The first gap of a non-separable two-dimensional optical lattice, without searching the zone

An atom in the infinite continuum has H = −(∂x² + ∂y²) + V, of period 2π in each coordinate, with

V = −2 C₁ − 2 C₂ − C₃ + 1.5 C₄
C₁ = cos x
C₂ = cos y
C₃ = cos x cos y
C₄ = cos 2x cos y

All quantities are dimensionless, and Eₙ(k) is the nth Bloch level. Bound Δ = min E₂(k) − max E₁(k).

Bounds are rounded outwards (lower ones down, upper ones up). Percentages and bounds on Δ come from the printed numbers.

First compare with separable potentials. For factors in [−1, 1], a product falls short of 1 by at most the sum of their shortfalls, and is at most the mean of their squares. Both bounds are exact at the origin:

−1 + cos x + cos y ≤ C₃ ≤ 1/2 + (1/4) cos 2x + (1/4) cos 2y
−1 + cos 2x + cos y ≤ C₄ ≤ 1/2 + (1/4) cos 4x + (1/4) cos 2y
V ≥ V₋ = −2 − 2 cos x + 1.25 cos 2x − 0.5 cos y − 0.25 cos 2y
V ≤ V₊ = 1.75 − 3 cos x + 0.375 cos 4x − 3 cos y + 0.375 cos 2y

Their bands are sums of one-dimensional bands, whose edges are periodic or antiperiodic levels. Leaving out the constants:

axis | V₋: band 1 starts above | V₋: band 2 starts above | V₊: band 1 ends below
x | −0.849 | 0.037 | −1.833
y | −0.141 | 0.487 | −1.699

So E₁ ≤ 1.75 − 1.833 − 1.699 = −1.782 and, exciting along y, E₂ ≥ −2 − 0.849 + 0.487 = −2.362. These bounds overlap, so they don't decide whether there is a gap.

Next put walls at x, y = ±π. Every Bloch state is allowed by free (Neumann) walls, and every state within hard (Dirichlet) walls obeys any Bloch condition. So at all k, E₂ is at least the second free level N₂, and E₁ at most the first hard level D₁. The box's states separate by parity. Term by term V ≥ −(2×1 + 2×1 + 1×1 + 1.5×1) = −6.5, and subdividing the cell proves V ≥ v = −4.26.

The factor cosⁿ(x/2) vanishes on the walls, and has ⟨−∂x²⟩ = n²/(8n − 4) and ⟨cos hx⟩ = n!²/[(n − h)!(n + h)!]. The product with n = 2 and 3 has kinetic energy 1/3 + 9/20, and ⟨C₁⟩ = 2/3, ⟨C₂⟩ = 3/4, ⟨C₃⟩ = 1/2 and ⟨C₄⟩ = 1/8. So D₁ ≤ −2.362.

N₂ is the least of the second all-even free level and the other parities' lowest ones.

In large bases of sines and cosines, Ritz's method and a Schur complement, with V ≥ −4.26 on the omitted functions, give:

walls | first function | its energy | lowest level | second level
free | 1 | 0 | [−2.405, −2.404] | [0.552, 0.553]
free | sin(y/2) | 1.25 | [−0.567, −0.566] | –
free | sin(x/2) | 1.25 | [−1.16222, −1.16221] | –
free | sin(x/2) sin(y/2) | 2.25 | [0.927, 0.928] | –
hard | cos(x/2) cos(y/2) | −1.75 | [−2.39663, −2.39662] | –

So N₂ ≥ −1.16222, from the sin(x/2) level, D₁ ≤ −2.39662, and Δ ≥ 1.23440. Conversely, E₂ ≤ −1.16221 at k = (1/2, 0) and E₁ ≥ −2.39663 at (1/2, 1/2), so Δ ≤ 1.23442. Reflected in the walls, a box's states are Bloch states, and here the walls lose nothing within the precision. Smaller bases, with at least one function for each level, fall short of that upper bound on Δ as follows.

kinetic energy up to | free functions | N₂ ≥ | D₁ ≤ | Δ ≥ | relative shortfall | time
1 | 6 | −3.34 | −1.74 | −1.60 | 230% | 73 ms
2.5 | 13 | −2.56 | −2.33 | −0.23 | 119% | 0.1 s
5 | 22 | −1.33 | −2.36 | 1.03 | 17% | 22 ms
10 | 39 | −1.1664 | −2.3926 | 1.2262 | 0.67% | 17 ms
20 | 71 | −1.16230 | −2.39661 | 1.23431 | 0.0089% | 29 ms

Moving one pair of walls to 0 and 2π gives N₂ ≥ −2.4 and D₁ ≤ −1.16 for x; N₂ ≥ −2.402 and D₁ ≤ −0.561 for y. Each of these fails to separate the bands.